Weighted cluster bounds for the spinless model with two repulsions on the chain at n = 1/2

Spinless fermions move on an infinite one-dimensional lattice. The bonds are of two types:
  α: j–(j+1), with t = 1, V = 1
  β (farther pairs): j–(j+2), with t = 0, V = 0.5
Each site has four bonds.

  H = Σ_bonds [−t T_ij + V q_i q_j],

with T_ij = c†_i c_j + h.c. and q_i = n_i − ½. There are n = 1/2 fermions per site, and e is the ground-state energy per site. How well do clusters of 2 to 14 sites bound e from below?

Bounds are rounded outwards (lower ones down, upper ones up). Unless stated otherwise, gaps and percentages come from the printed numbers.

Single bonds. First write H as a sum of two-site operators h.
  α, 1 per cell: h = −T_12 + q_1 q_2. With N = 0 to 2 fermions the lowest levels are 0.25, −1.25 and 0.25.
  β, 1 per cell: h = 0.5 q_1 q_2. The levels are 0.125, −0.125 and 0.125.
The minima add, so e ≥ −1.25 − 0.125 = −1.3750.

Upper bounds come from trial states. Uncorrelated sites, filled at random, have energy 0. A Hartree–Fock state with about equal densities on all sites gives e ≤ −0.73793. Matrix-product states of bond dimension 16 and 40 give e ≤ −0.74206 and −0.74216. A gap is the distance from a lower bound to −0.74216, relative to the energy 0.74216 gained over the uncorrelated sites.

Anderson's clusters. Averaging a ground state over the lattice's symmetries keeps its energy and gives equivalent terms equal means. So if a cluster operator h has the same total coefficient, for each type of term, as one cell of H, then e = ⟨h⟩, which is at least the lowest level λ of h over all sectors of particle number. Particle–hole symmetry makes a chemical potential unnecessary. A cluster's means refer to the lowest state of h, or to a mixture if there are several. The table gives the lower bound on e when each total is shared equally, and when the shares are optimized.
row | sites | shape | bonds | largest sector | equal weights | optimized | gap | seconds
(a) | 0 1 2 | triangle | 2α 1β | 3 | −0.83211 | −0.83211 | 12% | <0.1
(b) | 0 1 2 3 | two triangles | 3α 2β | 6 | −0.89857 | −0.83211 | 12% | <0.1
(c) | 0 1 2 3 4 | three triangles | 4α 3β | 10 | −0.80528 | −0.78028 | 5.1% | <0.1
(d) | 0 1 2 3 4 5 | four triangles | 5α 4β | 20 | −0.83201 | −0.78028 | 5.1% | <0.1
(e) | 0 1 2 3 4 5 6 | five triangles | 6α 5β | 35 | −0.79033 | −0.76329 | 2.8% | 0.1
(f) | 0 1 2 3 4 5 6 7 | six triangles | 7α 6β | 70 | −0.80482 | −0.76326 | 2.8% | 0.2
(g) | 0 1 2 3 4 5 6 7 8 | seven triangles | 8α 7β | 126 | −0.78106 | −0.75559 | 1.8% | 0.2
(h) | 0 1 2 3 4 5 6 7 8 9 | eight triangles | 9α 8β | 252 | −0.79016 | −0.75557 | 1.8% | 0.4
(i) | 0 1 2 3 4 5 6 7 8 9 10 11 | ten triangles | 11α 10β | 924 | −0.78101 | −0.75144 | 1.3% | 1
(j) | 0 1 2 3 4 5 6 7 8 9 10 11 12 13 | twelve triangles | 13α 12β | 3432 | −0.77477 | −0.74896 | 0.92% | 5
With equal weights (b), (d), (f) and (h) each lose to some smaller cluster. Optimized, (e) with 7 sites beats every equal-weight row.

Number the sites as listed, from 1. Row (b) has bonds α 12 23 34, β 13 24. Its optimized weights round to
  h = −0.47(T_12 + T_34)/2 − 0.53 T_23 + 0.6(q_1 q_2 + q_3 q_4)/2 + 0.4 q_2 q_3 + 0.5(q_1 q_3 + q_2 q_4)/2.
With 0, 1, 2, … fermions the lowest levels are about 0.37, −0.70, −0.832, −0.70, 0.37. The proved minimum gives e ≥ −0.83215. A separate certificate, not shown, has less rounded coefficients, and its own minimum over all particle numbers gives −0.83211.

Row (c) has bonds α 12 23 34 45, β 13 24 35. Its optimized weights round to
  h = −0.41(T_12 + T_45)/2 − 0.59(T_23 + T_34)/2 + 0.07(q_1 q_2 + q_4 q_5)/2 + 0.93(q_2 q_3 + q_3 q_4)/2 + 0.22(q_1 q_3 + q_3 q_5)/2 + 0.28 q_2 q_4.
The levels are about 0.37, −0.55, −0.780, −0.780, −0.55, 0.37. The proved minimum gives e ≥ −0.78028.

Row (g) has bonds α 12 23 34 45 56 67 78 89, β 13 24 35 46 57 68 79. In its certificate, h is the sum over rows of the coefficient times the average of the operators.
operators | equal share | mean at equal shares (uncertified) | optimized coefficient, rounded
T_ij on α bonds, total −1:
  T_12, T_89 | 1/4 | 0.85 | −0.09
  T_23, T_78 | 1/4 | 0.49 | −0.18
  T_34, T_67 | 1/4 | 0.70 | −0.33
  T_45, T_56 | 1/4 | 0.60 | −0.4
q_i q_j on α bonds, total 1:
  q_1 q_2, q_8 q_9 | 1/4 | −0.19 | 0.05
  q_2 q_3, q_7 q_8 | 1/4 | −0.07 | 0.27
  q_3 q_4, q_6 q_7 | 1/4 | −0.13 | 0.29
  q_4 q_5, q_5 q_6 | 1/4 | −0.10 | 0.39
q_i q_j on β bonds, total 0.5:
  q_1 q_3, q_7 q_9 | 2/7 | 0.01 | 0.09
  q_2 q_4, q_6 q_8 | 2/7 | −0.003 | 0.15
  q_3 q_5, q_5 q_7 | 2/7 | 0.005 | 0.16
  q_4 q_6 | 1/7 | −0.002 | 0.1
The levels are about 0.37, −0.21, −0.55, −0.708, −0.756, −0.756, −0.708, −0.55, −0.21, 0.37. The proved minimum gives e ≥ −0.75562. A separate certificate with less rounded coefficients gives −0.75559. Equal weights let ⟨T_12⟩ exceed ⟨T_23⟩ by 0.36, and the optimum brings both to about 0.64.

Reweighting (g) gains 0.02547, or 65% of its gap at equal weights. By the unrounded bounds of separate runs, reweighting only T_ij gives 92% of that gain and only q_i q_j gives 82%.

The gap 0.01343 of (g) splits among the terms of H by the difference of their uncertified means:
term | coefficient per site | mean in the bound | in the best trial state | part of the gap
T_ij on α bonds | −1 | 0.64427 | 0.63322 | 0.01105
q_i q_j on α bonds | 1 | −0.11356 | −0.11118 | 0.00238
q_i q_j on β bonds | 0.5 | 0.00447 | 0.00446 | −0.00001
These approximate parts add up to 0.01342.

Result: −0.74896 ≤ e ≤ −0.74216, a gap of 0.92%. The lower bound comes from row (j), by a separate certificate that is not shown.